Onsager's bound for 120 fermions with six internal states around a charge 120

In atomic units and in the continuum, 120 fermions of unit mass, each with six internal states, around a fixed charge 120 have H = Σ (pᵢ²/2 − 120/rᵢ) + Σ 1/rᵢⱼ, with 7140 pairs. Bound the lowest energy E.

Final and intermediate bounds are rounded outwards (lower ones down, upper ones up), with their coefficients rounded in the safe direction. Gaps and percentages come from the printed numbers.

1. Bare shells. The repulsion is positive and can be dropped. The levels −7200/n², with 6n² places each, fill as 6, 24, 54, 36, so E ≥ −7200·(6 + 24/4 + 54/9 + 36/16) = −145800.

2. Screened shells. Let v = δ/(e^(δr) − 1). Lowering the centrifugal 1/r² to v² + δv makes −120v solvable (Eckart), with levels −(120/n − nδ/2)²/2 for all ℓ < n. Once n²δ ≥ 240 a level counts as 0, which is higher. Their filled sum is at least
S = −3(120 − δ/2)² − 12(60 − δ)² − 27(40 − 3δ/2)² = −129600 + 5040δ − 147δ²/2, if δ ≥ 15, which unbinds n = 4 and leaves 36 of the 120 at zero energy.
A cloud with potential Q(1/r − v) turns p²/2 − 120/r into Q/120 of the screened operator plus 1 − Q/120 of the bare one, and each is filled separately.

3. One kernel for everything. The kernel w = 1/r − v has a positive Fourier transform (Mathieu's inequality), and w(0) = δ/2. So the w-energy of 120 unit charges and a central −Q, self-energies included, isn't negative: Σ 1/rᵢⱼ ≥ QΣ w(rᵢ) − (120 + Q²)δ/4. Here and below, the rows show the best Q from a scan of integers, and a few others.
Q = 60: E ≥ (1/2)S − (1/2)·145800 − (120/4 + 3600/4)δ ≥ −137700 + 1590δ − 36.75δ², at least −120510 for δ = 22.
Q = 76: E ≥ (19/30)S − (11/30)·145800 − (120/4 + 5776/4)δ ≥ −135540 + 1718δ − 46.55δ², at least −119700 for δ = 18.
Q = 120: E ≥ S − (120/4 + 14400/4)δ ≥ −129600 + 1410δ − 73.5δ², at least −124990 for δ = 15.

4. Onsager's inequality. The kernel (1 − e^(−μr))/r < 1/r is positive definite, and completing its square about a potential u(r)/r with u(0) = 0 gives Σ 1/rᵢⱼ ≥ Σ u(rᵢ)/rᵢ − ½∫(u′² + u″²/μ²)dr − 60μ. For u = Q(1 − rv) the integral term is Q²(δ + δ³/(5μ²))(15 − π²)/36, and (15 − π²)/36 < 1/7. The best μ/δ is near (Q²/1050)^(1/3).
Q = 60, μ = 1.5δ: E ≥ (1/2)S − (1/2)·145800 − (3600/7 + 3600/(35·1.5²) + 120·1.5/2)δ ≥ −137700 + 1870δ − 36.75δ², at least −113920 for δ = 25.
Q = 90, μ = 2δ: E ≥ (3/4)S − (1/4)·145800 − (8100/7 + 8100/(35·2²) + 120·2/2)δ ≥ −133650 + 2445δ − 55.13δ², at least −106550 for δ = 22.
Q = 120, μ = 2.4δ: E ≥ S − (14400/7 + 14400/(35·2.4²) + 120·2.4/2)δ ≥ −129600 + 2767δ − 73.5δ², at least −103570 for δ = 19.

5. A trial state. For this bound, take the filling 1s⁶ 2p¹⁸ 2s⁶ 3d³⁰ 3s⁶ 3p¹⁸ 4f³⁶, which needn't be the atom's own. Average over determinants and drop exchange. By Newton's theorem each pair repels by at most ⟨1/r⟩ of its later member, so each subshell sees a point charge Z* and can be hydrogenic. Within a nodeless one there is a further factor 1 − C(4n, 2n)/16ⁿ, at most 5/8 for 1s, 0.73 for 2p, 0.78 for 3d and 0.81 for 4f. Some combination of hydrogenic 2p and 3p is orthogonal to the 2p already chosen, and serves as 3p with energy at most −Z*²/18; likewise for 2s and 3s.
1s⁶: Z* = 120 − 2.5·5/8 = 118.4375, energy −6·118.4375²/2 ≤ −42082
2p¹⁸: Z* = 120 − 6 − 8.5·0.73 = 107.795, energy −18·107.795²/8 ≤ −26144
2s⁶: Z* = 120 − 24 − 2.5 = 93.5, energy −6·93.5²/8 ≤ −6556
3d³⁰: Z* = 120 − 30 − 14.5·0.78 = 78.69, energy −30·78.69²/18 ≤ −10320
3s⁶: Z* = 120 − 60 − 2.5 = 57.5, energy −6·57.5²/18 ≤ −1102
3p¹⁸: Z* = 120 − 66 − 8.5 = 45.5, energy −18·45.5²/18 ≤ −2070
4f³⁶: Z* = 120 − 84 − 17.5·0.81 = 21.825, energy −36·21.825²/32 ≤ −535
The sum is −88809, and rounding up, E ≤ −88800.

Result: −103570 ≤ E ≤ −88800. Relative to the trial state's total binding, 88800, the gaps are 64.2% (no repulsion), 34.8% (Onsager, one kernel) and 16.6% (Onsager). Screening with Q = 120 closes 74.1% of the first gap.

Uncertified slack: at Q = 120 and δ = 19 the true one-particle levels are 1s⁶ −6105, 2s⁶ −841, 2p¹⁸ −812, 3s⁶ −66, 3p¹⁸ −45, with 66 left near zero. They sum to about −57498, against S ≈ −60373, so step 2 loses 2875. A numerical mean field with exchange gives −93583, which is 4783 below the trial bound. That leaves 7112 of the gap 14770 to Onsager's step and that estimate's own error.

Second case. 120 fermions of unit mass, each with six internal states, around a fixed charge 127 have H = Σ (pᵢ²/2 − 127/rᵢ) + Σ 1/rᵢⱼ, with 7140 pairs.

1. Bare shells. The levels −16129/(2n²), with 6n² places each, fill as 6, 24, 54, 36, so E ≥ −(16129/2)·(6 + 24/4 + 54/9 + 36/16) = −1306449/8 ≥ −163400.

2. Screened shells. Their filled sum is at least
S = −3(127 − δ/2)² − 12(127/2 − δ)² − 27(127/3 − 3δ/2)² = −145161 + 5334δ − 147δ²/2, if δ ≥ 127/8, which unbinds n = 4 and leaves 36 of the 120 at zero energy.

3. Onsager's inequality. The kernel (1 − e^(−μr))/r < 1/r is positive definite, and completing its square about a potential u(r)/r with u(0) = 0 gives Σ 1/rᵢⱼ ≥ Σ u(rᵢ)/rᵢ − ½∫(u′² + u″²/μ²)dr − 60μ. The best μ/δ is near (Q²/1050)^(1/3).
Q = 60, μ = 1.5δ: E ≥ (60/127)S − (67/127)·163400 − (3600/7 + 3600/(35·1.5²) + 120·1.5/2)δ ≥ −154800 + 1870δ − 34.73δ², at least −129700 for δ = 27.
Q = 90, μ = 2δ: E ≥ (90/127)S − (37/127)·163400 − (8100/7 + 8100/(35·2²) + 120·2/2)δ ≥ −150500 + 2445δ − 52.09δ², at least −121900 for δ = 23.
Q = 120, μ = 2.4δ: E ≥ (120/127)S − (7/127)·163400 − (14400/7 + 14400/(35·2.4²) + 120·2.4/2)δ ≥ −146200 + 2767δ − 69.45δ², at least −118700 for δ = 20.
Q = 127, μ = 2.5δ: E ≥ S − (16129/7 + 16129/(35·2.5²) + 120·2.5/2)δ ≥ −145200 + 2806δ − 73.5δ², at least −118500 for δ = 19.

4. A trial state.
1s⁶: Z* = 127 − 2.5·5/8 = 125.4375, energy −6·125.4375²/2 ≤ −47203
2p¹⁸: Z* = 127 − 6 − 8.5·0.73 = 114.795, energy −18·114.795²/8 ≤ −29650
2s⁶: Z* = 127 − 24 − 2.5 = 100.5, energy −6·100.5²/8 ≤ −7575
3d³⁰: Z* = 127 − 30 − 14.5·0.78 = 85.69, energy −30·85.69²/18 ≤ −12237
3s⁶: Z* = 127 − 60 − 2.5 = 64.5, energy −6·64.5²/18 ≤ −1386
3p¹⁸: Z* = 127 − 66 − 8.5 = 52.5, energy −18·52.5²/18 ≤ −2756
4f³⁶: Z* = 127 − 84 − 17.5·0.81 = 28.825, energy −36·28.825²/32 ≤ −934
The sum is −101741, and rounding up, E ≤ −101700.

Result: −118500 ≤ E ≤ −101700. Relative to the trial state's total binding, 101700, the gaps are 60.7% (no repulsion) and 16.5% (Onsager). Screening with Q = 127 closes 72.8% of the first gap.

Uncertified slack: at Q = 127 and δ = 19 the true one-particle levels are 1s⁶ −6903, 2s⁶ −990, 2p¹⁸ −961, 3s⁶ −96, 3p¹⁸ −73, 3d³⁰ −24, with 36 left near zero. They sum to about −67266, against S ≈ −70348, so step 2 loses 3082. A numerical mean field with exchange gives −107198, which is 5498 below the trial bound. That leaves 8220 of the gap 16800 to Onsager's step and that estimate's own error.

Rescaling step 1 shows that a state with kinetic energy T has a nuclear attraction of at most 2√(163400T). In the state of energy E, T = −E ≥ 101700 by the virial theorem, and the repulsion is the attraction less 2T. That falls with T here, so ⟨Σ 1/rᵢⱼ⟩ ≤ 2√(163400·101700) − 2·101700 ≤ 54500.